Handy–Bessis bounds for a linear rotor in the potential −3 cos θ − 5 cos⁶θ, with M = 0

A linear rigid rotor at an angle θ to a field has H = J² + V, with V = −3 cos θ − 5 cos⁶θ, in units of its rotational constant. Its angular momentum about the field is M = 0, and J is not truncated. Bound the lowest level of this sector, E₀.

Bounds, including derived ones, are rounded outwards (lower ones down, upper ones up). Widths and widening factors come from the printed numbers.

Let z = cos θ, with a prime for d/dz. The lowest state has no node, so μₜ = ∫zᵗψ dz are the moments of a positive measure. For a test function h, (H − E)h = R with
  R = (z² − 1)h″ + 2zh′ + (−5z⁶ − 3z − E)h.
At E = E₀, ∫Rψ dz = 0. Taking h = zᵗ gives
  −5μₜ₊₆ − 3μₜ₊₁ + [t(t + 1) − E]μₜ − t(t − 1)μₜ₋₂ = 0
With μ₀ = 1, in terms of E, μ₁, μ₂, μ₃ and μ₄,
  μ₆ = −0.2E − 0.6μ₁
  μ₇ = 0.4μ₁ − 0.2Eμ₁ − 0.6μ₂
  μ₈ = −0.4 + 1.2μ₂ − 0.2Eμ₂ − 0.6μ₃
  μ₉ = −1.2μ₁ + 2.4μ₃ − 0.2Eμ₃ − 0.6μ₄

Their Hankel matrix must be positive, also when weighted by 1 − z². For instance,
  μ₄μ₆ − μ₅² = −0.2Eμ₄ − 0.6μ₁μ₄ − μ₅² ≥ 0
  μ₆μ₈ − μ₇² = 0.08E + 0.24μ₁ − 0.24Eμ₂ + 0.04E²μ₂ + 0.12Eμ₃ − 0.16μ₁² + 0.16Eμ₁² − 0.04E²μ₁² − 0.24μ₁μ₂ − 0.12Eμ₁μ₂ + 0.36μ₁μ₃ − 0.36μ₂² ≥ 0
Where that fails, some h has R > 0, which the integral above forbids at E₀. At E = −3.8,
  h = z⁴ + 0.2z + 0.7
  h′ = 4z³ + 0.2
  h″ = 12z²
  R = −5z¹⁰ − z⁷ − 3.5z⁶ − 3z⁵ + 23.8z⁴ − 12.6z² − 0.94z + 2.66
R is positive for −1 < z < 1, with minimum 0.19 at z ≈ 0.598. As h > 0 too, the local energy E + R/h exceeds E, and E₀ > −3.8 (Barta).
At E = −2.69,
  h = z⁸ + z⁷ + 0.4z⁵ + 1.4z⁴ + 1.7z³ + 2.76z² + 3.41z + 2.11
  h′ = 8z⁷ + 7z⁶ + 2z⁴ + 5.6z³ + 5.1z² + 5.52z + 3.41
  h″ = 56z⁶ + 42z⁵ + 8z³ + 16.8z² + 10.2z + 5.52
  R = −5z¹⁴ − 5z¹³ − 2z¹¹ − 7z¹⁰ − 11.5z⁹ + 57.89z⁸ + 41.64z⁷ − 67.75z⁶ − 33.124z⁵ + 26.666z⁴ + 8.693z³ − 3.0456z² − 0.5371z + 0.1559
R is positive for −1 < z < 1, with minimum 0.010 at z ≈ 0.781. Also h > 0, so E₀ > −2.69.
At E = −1.6,
  h = −z⁴ − 10z³ − 10z² − 14z − 6.8
  h′ = −4z³ − 30z² − 20z − 14
  h″ = −12z² − 60z − 20
  R = 5z¹⁰ + 50z⁹ + 50z⁸ + 70z⁷ + 34z⁶ + 3z⁵ + 8.4z⁴ − 106z³ − 22z² + 30z + 9.12
R is positive for −1 < z < 1, with minimum 0.24 at z ≈ 0.687. Here h changes sign at z ≈ −0.597. Kept only where h < 0, so that hR < 0, the test function is a trial state of energy below E, so E₀ < −1.6.
At E = −2.62,
  h = −z⁸ − 2z⁷ − 2z⁴ − 2.7z³ − 3.67z² − 4.8z − 2.74
  h′ = −8z⁷ − 14z⁶ − 8z³ − 8.1z² − 7.34z − 4.8
  h″ = −56z⁶ − 84z⁵ − 24z² − 16.2z − 7.34
  R = 5z¹⁴ + 10z¹³ + 10z¹⁰ + 16.5z⁹ − 50.27z⁸ − 93.24z⁷ + 69.7z⁶ + 90z⁵ − 37.14z⁴ − 28.464z³ + 6.7646z² + 2.244z + 0.1612
R is positive for −1 < z < 1, with minimum 0.016 at z ≈ 0.583. Here h changes sign at z ≈ −0.973, so E₀ < −2.62.
The table has the best bounds found as more moments are used, each with an exactly checked h. Diagonalization guides the search for E. The interval's width is relative to the first excitation energy in this sector, E₁ − E₀ ≈ 3.98.

moments up to | matrix size | E₀ | width | seconds
z⁶ | 4 | [−8.1, 1.6] | 2.4 | 0.03
z⁸ | 5 | [−5.1, −1.0] | 1.0 | 0.04
z¹⁰ | 6 | [−3.5, −1.9] | 0.40 | 0.04
z¹² | 7 | [−2.83, −2.50] | 0.083 | 0.05
z¹⁴ | 8 | [−2.683, −2.634] | 0.012 | 0.06
z¹⁶ | 9 | [−2.6600, −2.6537] | 0.0016 | 0.07
z²⁰ | 11 | [−2.656723, −2.656660] | 1.6×10⁻⁵ | 0.1
z²⁴ | 13 | [−2.65669071, −2.65669029] | 1.1×10⁻⁷ | 0.2

With moments up to z¹²: leaving out the matrix weighted by 1 − z² widens the interval to [−26.2, −2.40], by a factor of 72.

Perturbation theory about the free rotor multiplies its lowest state by 1 + h₁ + h₂ + …, with
  h₁ = (126z + 30z² + 15z⁴ + 10z⁶)/84
  h₂ = (34054020z + 36078312z² + 18918900z³ + 3048180z⁴ + 9081072z⁵ + 2212300z⁶ + 5945940z⁷ + 1723575z⁸ + 538020z¹⁰ + 161700z¹²)/42378336
Its partial sums, of the terms as rounded, compare with the best bounds on E₀ as follows.

order | energy term | sum | (sum − nearer bound)/(E₁ − E₀)
0 and 1 | −5/7 ≈ −0.714 | −0.714 | 0.49
2 | ≈ −1.703 | −2.417 | 0.060
3 | ≈ −1.239 | −3.656 | −0.25
4 | ≈ 0.110 | −3.546 | −0.22
5 | ≈ 1.597 | −1.949 | 0.18
6 | ≈ 1.450 | −0.499 | 0.54

Let E* be the lowest level for M = 1. With test functions (1 − z²)^(1/2) h,
  R = (z² − 1)h″ + 4zh′ + (−5z⁶ − 3z + 2 − E)h
  −5μₜ₊₆ − 3μₜ₊₁ + [(t + 1)(t + 2) − E]μₜ − t(t − 1)μₜ₋₂ = 0
  μ₆ = 0.4 − 0.2E − 0.6μ₁
  μ₇ = 1.2μ₁ − 0.2Eμ₁ − 0.6μ₂
  μ₈ = −0.4 + 2.4μ₂ − 0.2Eμ₂ − 0.6μ₃
At E = 1.1,
  h = z⁶ + 0.6z⁵ + 0.2z⁴ + 0.4z³ + 1.35z² + 2.5z + 3.05
  h′ = 6z⁵ + 3z⁴ + 0.8z³ + 1.2z² + 2.7z + 2.5
  h″ = 30z⁴ + 12z³ + 2.4z² + 2.4z + 2.7
  R = −5z¹² − 3z¹¹ − z¹⁰ − 2z⁹ − 6.75z⁸ − 15.5z⁷ + 37.85z⁶ + 23.94z⁵ − 25.42z⁴ − 8.49z³ + 4.815z² + 0.7z + 0.045
R is positive for −1 < z < 1, with minimum 0.022 at z ≈ −0.0647. Also h > 0, so E* > 1.1.
At E = 1.4,
  h = −z⁴ − z³ − 2z² − 5z − 6.3
  h′ = −4z³ − 3z² − 4z − 5
  h″ = −12z² − 6z − 4
  R = 5z¹⁰ + 5z⁹ + 10z⁸ + 25z⁷ + 31.5z⁶ + 3z⁵ − 25.6z⁴ − 12.6z³ + 5.8z² + 1.9z + 0.22
R is positive for −1 < z < 1, with minimum 0.051 at z ≈ 0.586. Here h < 0, so the local energy E + R/h is below E, and E* < 1.4.
Moments up to z²⁴ put E* in [1.19396211, 1.19396221], and E* − E₀ in [3.85065240, 3.85065292].